Bazley's projection for a perturbed oscillator in two dimensions

(a) A particle in two dimensions has H = −∇² + V with V = V₀ + P, V₀ = r² and P = 4/(r⁴ + 1) (ħ²/2m = 1). E₀ is its lowest energy with angular momentum ℓ = 2. Bound E₀ from below using only matrix elements of 1/P.
(b) As in (a), with V₀ = 4r².

Bounds are rounded outwards (lower ones down, upper ones up). Gaps and percentages come from the rounded numbers as printed.

(a) Writing ψ = r²e^(2iθ)f(r) makes f a radial function in 6 dimensions, with ∇²f = f″ + 5f′/r and weight r⁵.

With V₀ alone the levels are eₙ = 4n + 6, so E₀ ≥ 6. As P > 0, Cauchy–Schwarz gives P ≥ Σ|φᵢ⟩(M⁻¹)ᵢⱼ⟨φⱼ| over the first few eigenfunctions, with Mᵢⱼ = (φᵢ, φⱼ/P). This leaves all other levels unmoved. Here 1/P = r⁴/4 + 1/4. In units of ‖φ₀‖², integrals are averages over e^(−r²), with ⟨rⁿ⁺²⟩/⟨rⁿ⟩ = (n + 6)/2.

Start with φ₀ = e^(−r²/2):
  M₀₀ = ⟨1/4 + r⁴/4⟩ = 1/4 + 3
The lowest level moves to 6 + 4/13 = 82/13, which is under e₁ = 10 and so bounds E₀.

Add φ₁ = (1 − r²/3)e^(−r²/2), of energy 10 and squared norm 1/3:
  M₀₁ = ⟨1/4 − r²/12 + r⁴/4 − r⁶/12⟩ = 1/4 − 1/4 + 3 − 5 = −2
  M₁₁ = ⟨1/4 − r²/6 + 5r⁴/18 − r⁶/6 + r⁸/36⟩ = 1/4 − 1/2 + 10/3 − 10 + 10 = 37/12
On this span the operator is diag(e) + M⁻¹diag(‖φ‖²) = [[1882/289, 32/289], [96/289, 2942/289]]. Its characteristic equation 289E² − 4824E + 19148 = 0 has no root below 6.5, which is under e₂ = 14 and so bounds E₀.

Add φ₂ = (1 − 2r²/3 + r⁴/12)e^(−r²/2), of energy 14 and squared norm 1/6:
  M₀₂ = ⟨1/4 − r²/6 + 13r⁴/48 − r⁶/6 + r⁸/48⟩ = 1/4 − 1/2 + 13/4 − 10 + 15/2 = 1/2
  M₁₂ = ⟨1/4 − r²/4 + 47r⁴/144 − 37r⁶/144 + 11r⁸/144 − r¹⁰/144⟩ = 1/4 − 3/4 + 47/12 − 185/12 + 55/2 − 35/2 = −2
  M₂₂ = ⟨1/4 − r²/3 + 29r⁴/72 − 13r⁶/36 + 89r⁸/576 − r¹⁰/36 + r¹²/576⟩ = 1/4 − 1 + 29/6 − 65/3 + 445/8 − 70 + 35 = 73/24
On this span the operator is diag(e) + M⁻¹diag(‖φ‖²) = [[65242/9841, 1952/9841, 472/9841], [5856/9841, 102110/9841, 1056/9841], [2832/9841, 2112/9841, 138930/9841]]. Its characteristic equation 9841E³ − 306282E² + 3038012E − 9537624 = 0 has no root below 6.596, which is under e₃ = 18 and so bounds E₀.

Upper bound. Take f = (1 + r⁴)φ with φ = e^(−r²), where the prefactor cancels the denominator of P. Averaging over the normalized φ², ⟨rⁿ⁺²⟩/⟨rⁿ⟩ = (n + 6)/4, so ⟨r²⟩ = 3/2, ⟨r⁴⟩ = 3, ⟨r⁶⟩ = 15/2, ⟨r⁸⟩ = 45/2 and ⟨r¹⁰⟩ = 315/4. Then
  norm = ⟨r⁸ + 2r⁴ + 1⟩ = 45/2 + 6 + 1 = 59/2
  kinetic = ⟨4r¹⁰ − 16r⁸ + 24r⁶ − 16r⁴ + 4r²⟩ = 315 − 360 + 180 − 48 + 6 = 93
  potential = ⟨r¹⁰ + 2r⁶ + 4r⁴ + r² + 4⟩ = 315/4 + 15 + 12 + 3/2 + 4 = 445/4
and E₀ ≤ (93 + 445/4)/(59/2) = 817/118 < 6.924.

So 6.596 ≤ E₀ ≤ 6.924, a gap of 49% of the shift that P causes (0.668). Numerically (uncertified) E₀ ≈ 6.6679. On the same scale the lower bounds 6.000, 6.307, 6.500 and 6.596 miss it by 100%, 54%, 25% and 11%, and the upper by 38%.

(b) With V₀ alone the levels are eₙ = 2(4n + 6), so E₀ ≥ 12. Here 1/P = r⁴/4 + 1/4. In units of ‖φ₀‖², integrals are averages over e^(−2r²), with ⟨rⁿ⁺²⟩/⟨rⁿ⟩ = (n + 6)/4.

Start with φ₀ = e^(−r²):
  M₀₀ = ⟨1/4 + r⁴/4⟩ = 1/4 + 3/4 = 1
The lowest level moves to 12 + 1 = 13, which is under e₁ = 20 and so bounds E₀.

Add φ₁ = (1 − 2r²/3)e^(−r²), of energy 20 and squared norm 1/3:
  M₀₁ = ⟨1/4 − r²/6 + r⁴/4 − r⁶/6⟩ = 1/4 − 1/4 + 3/4 − 5/4 = −1/2
  M₁₁ = ⟨1/4 − r²/3 + 13r⁴/36 − r⁶/3 + r⁸/9⟩ = 1/4 − 1/2 + 13/12 − 5/2 + 5/2 = 5/6
On this span the operator is diag(e) + M⁻¹diag(‖φ‖²) = [[94/7, 2/7], [6/7, 144/7]]. Its characteristic equation E² − 34E + 276 = 0 has no root below 13.39, which is under e₂ = 28 and so bounds E₀.

Add φ₂ = (1 − 4r²/3 + r⁴/3)e^(−r²), of energy 28 and squared norm 1/6:
  M₀₂ = ⟨1/4 − r²/3 + r⁴/3 − r⁶/3 + r⁸/12⟩ = 1/4 − 1/2 + 1 − 5/2 + 15/8 = 1/8
  M₁₂ = ⟨1/4 − r²/2 + 5r⁴/9 − 5r⁶/9 + 11r⁸/36 − r¹⁰/18⟩ = 1/4 − 3/4 + 5/3 − 25/6 + 55/8 − 35/8 = −1/2
  M₂₂ = ⟨1/4 − 2r²/3 + 31r⁴/36 − 8r⁶/9 + 23r⁸/36 − 2r¹⁰/9 + r¹²/36⟩ = 1/4 − 1 + 31/12 − 20/3 + 115/8 − 35/2 + 35/4 = 19/24
On this span the operator is diag(e) + M⁻¹diag(‖φ‖²) = [[4084/301, 128/301, 4/43], [384/301, 6318/301, 12/43], [24/43, 24/43, 1220/43]]. Its characteristic equation 301E³ − 18942E² + 380624E − 2426592 = 0 has no root below 13.493, which is under e₃ = 36 and so bounds E₀.

Upper bound. Take f = (1 + r⁴)φ with φ = e^(−7r²/4), where the prefactor cancels the denominator of P. Averaging over the normalized φ², ⟨rⁿ⁺²⟩/⟨rⁿ⟩ = (n + 6)/7, so ⟨r²⟩ = 6/7, ⟨r⁴⟩ = 48/49, ⟨r⁶⟩ = 480/343, ⟨r⁸⟩ = 5760/2401 and ⟨r¹⁰⟩ = 11520/2401. Then
  norm = ⟨r⁸ + 2r⁴ + 1⟩ = 5760/2401 + 96/49 + 1 = 12865/2401
  kinetic = ⟨49r¹⁰/4 − 28r⁸ + 81r⁶/2 − 28r⁴ + 49r²/4⟩ = 2880/49 − 23040/343 + 19440/343 − 192/7 + 21/2 = 21507/686
  potential = ⟨4r¹⁰ + 8r⁶ + 4r⁴ + 4r² + 4⟩ = 46080/2401 + 3840/343 + 192/49 + 24/7 + 4 = 100204/2401
and E₀ ≤ (21507/686 + 100204/2401)/(12865/2401) < 13.640.

So 13.493 ≤ E₀ ≤ 13.640, a gap of 9.7% of the shift that P causes (1.52). Numerically (uncertified) E₀ ≈ 13.5162. On the same scale the lower bounds 12.000, 13.000, 13.390 and 13.493 miss it by 100%, 34%, 8.3% and 1.5%, and the upper by 8.1%.